Handy–Bessis bounds for a symmetric top in the potential 15 cos²θ − cos³θ + 15 cos⁴θ, with M = 3 and K = 2

A symmetric top, whose axis is at an angle θ to a field, has H = J² + V with V = 15 cos²θ − cos³θ + 15 cos⁴θ. Energies are in units of the rotational constant B, and leave out the constant (A − B)K². The angular momentum is M = 3 about the field and K = 2 about the axis, and J is not truncated. Bound the lowest level of this sector, E₀.

Bounds, including derived ones, are rounded outwards (lower ones down, upper ones up). Widths and widening factors come from the printed numbers.

Let z = cos θ, with a prime for d/dz. The lowest state has no node, so μₜ = ∫zᵗ Gψ dz, with G = (1 − z)^(1/2) (1 + z)^(5/2), are the moments of a positive measure. For a test function Gh, (H − E)Gh = GR with
  R = (z² − 1)h″ + (8z − 4)h′ + (15z⁴ − z³ + 15z² + 12 − E)h.
At E = E₀, ∫GRψ dz = 0. Taking h = zᵗ gives
  15μₜ₊₄ − μₜ₊₃ + 15μₜ₊₂ + [(t + 3)(t + 4) − E]μₜ − 4tμₜ₋₁ − t(t − 1)μₜ₋₂ = 0
With μ₀ = 1, in terms of E, μ₁, μ₂ and μ₃,
  μ₄ = (−12 + E − 15μ₂ + μ₃)/15
  μ₅ = (48 + E − 300μ₁ + 15Eμ₁ − 15μ₂ − 224μ₃)/225
  μ₆ = (3198 − 224E + 1500μ₁ + 15Eμ₁ − 3390μ₂ + 225Eμ₂ − 449μ₃)/3375
  μ₇ = (−7602 − 449E + 89250μ₁ − 3360Eμ₁ + 40485μ₂ + 225Eμ₂ − 91799μ₃ + 3375Eμ₃)/50625

Their Hankel matrix must be positive, also when weighted by 1 − z². For instance,
  μ₂μ₄ − μ₃² = (−12μ₂ + Eμ₂ − 15μ₂² + μ₂μ₃ − 15μ₃²)/15 ≥ 0
Where that fails, some h has R > 0, which the integral above forbids at E₀. At E = 14.7,
  h = −z² − 1000z + 1200
  h′ = −2z − 1000
  h″ = −2
  R = −15z⁶ − 14999z⁵ + 18985z⁴ − 16200z³ + 17984.7z² − 5292z + 762
R is positive for −1 < z < 1, with minimum 310 at z ≈ 0.181. As h > 0 too, the local energy E + R/h exceeds E, and E₀ > 14.7 (Barta).
At E = 16.29,
  h = z⁴ + 5z³ − 8z² − 9z + 12.1
  h′ = 4z³ + 15z² − 16z − 9
  h″ = 12z² + 30z − 16
  R = 15z⁸ + 74z⁷ − 110z⁶ − 52z⁵ + 110.21z⁴ − 34.55z³ − 0.18z² + 0.61z + 0.091
R is positive for −1 < z < 1, with minimum 0.026 at z ≈ 0.321. Also h > 0, so E₀ > 16.29.
At E = 20,
  h = z² + 0.3z − 1
  h′ = 2z + 0.3
  h″ = 2
  R = 15z⁶ + 3.5z⁵ − 0.3z⁴ + 5.5z³ − 5z² − 8z + 4.8
R is positive for −1 < z < 1, with minimum 0.32 at z ≈ 0.588. Here h changes sign at z ≈ 0.861. Kept only where h < 0, so that hR < 0, the test function is a trial state of energy below E, so E₀ < 20.
At E = 16.37,
  h = −z⁴ − 10z³ + 15z² + 15z − 20.68
  h′ = −4z³ − 30z² + 30z + 15
  h″ = −12z² − 60z + 30
  R = −15z⁸ − 149z⁷ + 220z⁶ + 60z⁵ − 139.83z⁴ + 5.38z³ + 26.25z² − 5.55z + 0.3716
R is positive for −1 < z < 1, with minimum 0.037 at z ≈ 0.592. Here h < 0, so the local energy E + R/h is below E, and E₀ < 16.37.
The table has the best bounds found as more moments are used, each with an exactly checked h. Diagonalization guides the search for E. The interval's width is relative to the first excitation energy in this sector, E₁ − E₀ ≈ 10.7.

moments up to | matrix size | E₀ | width | seconds
z⁴ | 3 | [11.9, 43.1] | 2.9 | 0.02
z⁶ | 4 | [15.1, 19.0] | 0.36 | 0.02
z⁸ | 5 | [16.300, 16.359] | 0.0055 | 0.03
z¹⁰ | 6 | [16.302, 16.342] | 0.0037 | 0.03
z¹² | 7 | [16.3256, 16.3276] | 1.9×10⁻⁴ | 0.04
z¹⁴ | 8 | [16.32642, 16.32657] | 1.4×10⁻⁵ | 0.04
z¹⁶ | 9 | [16.326472, 16.3264841] | 1.1×10⁻⁶ | 0.05
z²⁰ | 11 | [16.3264792, 16.3264793] | 9.3×10⁻⁹ | 0.1

With moments up to z⁸: leaving out the matrix weighted by 1 − z² widens the interval to [16.25, 16.53], by a factor of 4.7.

Perturbation theory about the free top multiplies its lowest state by 1 + h₁ + h₂ + …, with
  h₁ = (−5033z − 4592z² − 588z³ − 1350z⁴)/3960
Its partial sums, of the terms as rounded, compare with the best bounds on E₀ as follows.

order | energy term | sum | (sum − nearer bound)/(E₁ − E₀)
0 and 1 | 6403/330 ≈ 19.403 | 19.403 | 0.29
2 | ≈ −4.764 | 14.639 | −0.16
3 | ≈ 1.562 | 16.201 | −0.012
4 | ≈ 1.128 | 17.329 | 0.094
5 | ≈ −1.344 | 15.985 | −0.032
6 | ≈ −0.405 | 15.580 | −0.070

Let E* be the lowest level for M = 4. With test functions (1 − z) (1 + z)³ h,
  R = (z² − 1)h″ + (10z − 4)h′ + (15z⁴ − z³ + 15z² + 20 − E)h
  15μₜ₊₄ − μₜ₊₃ + 15μₜ₊₂ + [(t + 4)(t + 5) − E]μₜ − 4tμₜ₋₁ − t(t − 1)μₜ₋₂ = 0
  μ₄ = (−20 + E − 15μ₂ + μ₃)/15
  μ₅ = (40 + E − 450μ₁ + 15Eμ₁ − 15μ₂ − 224μ₃)/225
  μ₆ = (4990 − 224E + 1350μ₁ + 15Eμ₁ − 6090μ₂ + 225Eμ₂ − 449μ₃)/3375
At E = 23.34,
  h = z⁴ + 2z³ − 5.8z² − 5z + 9.36
  h′ = 4z³ + 6z² − 11.6z − 5
  h″ = 12z² + 12z − 11.6
  R = 15z⁸ + 29z⁷ − 74z⁶ − 39.2z⁵ + 107.06z⁴ − 35.04z³ − 3.828z² + 1.1z + 0.3376
R is positive for −1 < z < 1, with minimum 0.016 at z ≈ 0.396. Also h > 0, so E* > 23.34.
At E = 23.46,
  h = −z⁴ − 10z³ + 23z² + 18z − 34.2
  h′ = −4z³ − 30z² + 46z + 18
  h″ = −12z² − 60z + 46
  R = −15z⁸ − 149z⁷ + 340z⁶ + 97z⁵ − 234.54z⁴ − 5.2z³ + 45.42z² − 6.28z + 0.332
R is positive for −1 < z < 1, with minimum 0.11 at z ≈ 0.0741. Here h < 0, so the local energy E + R/h is below E, and E* < 23.46.
Moments up to z²⁰ put E* in [23.3968331, 23.3968332], and E* − E₀ in [7.0703538, 7.0703540].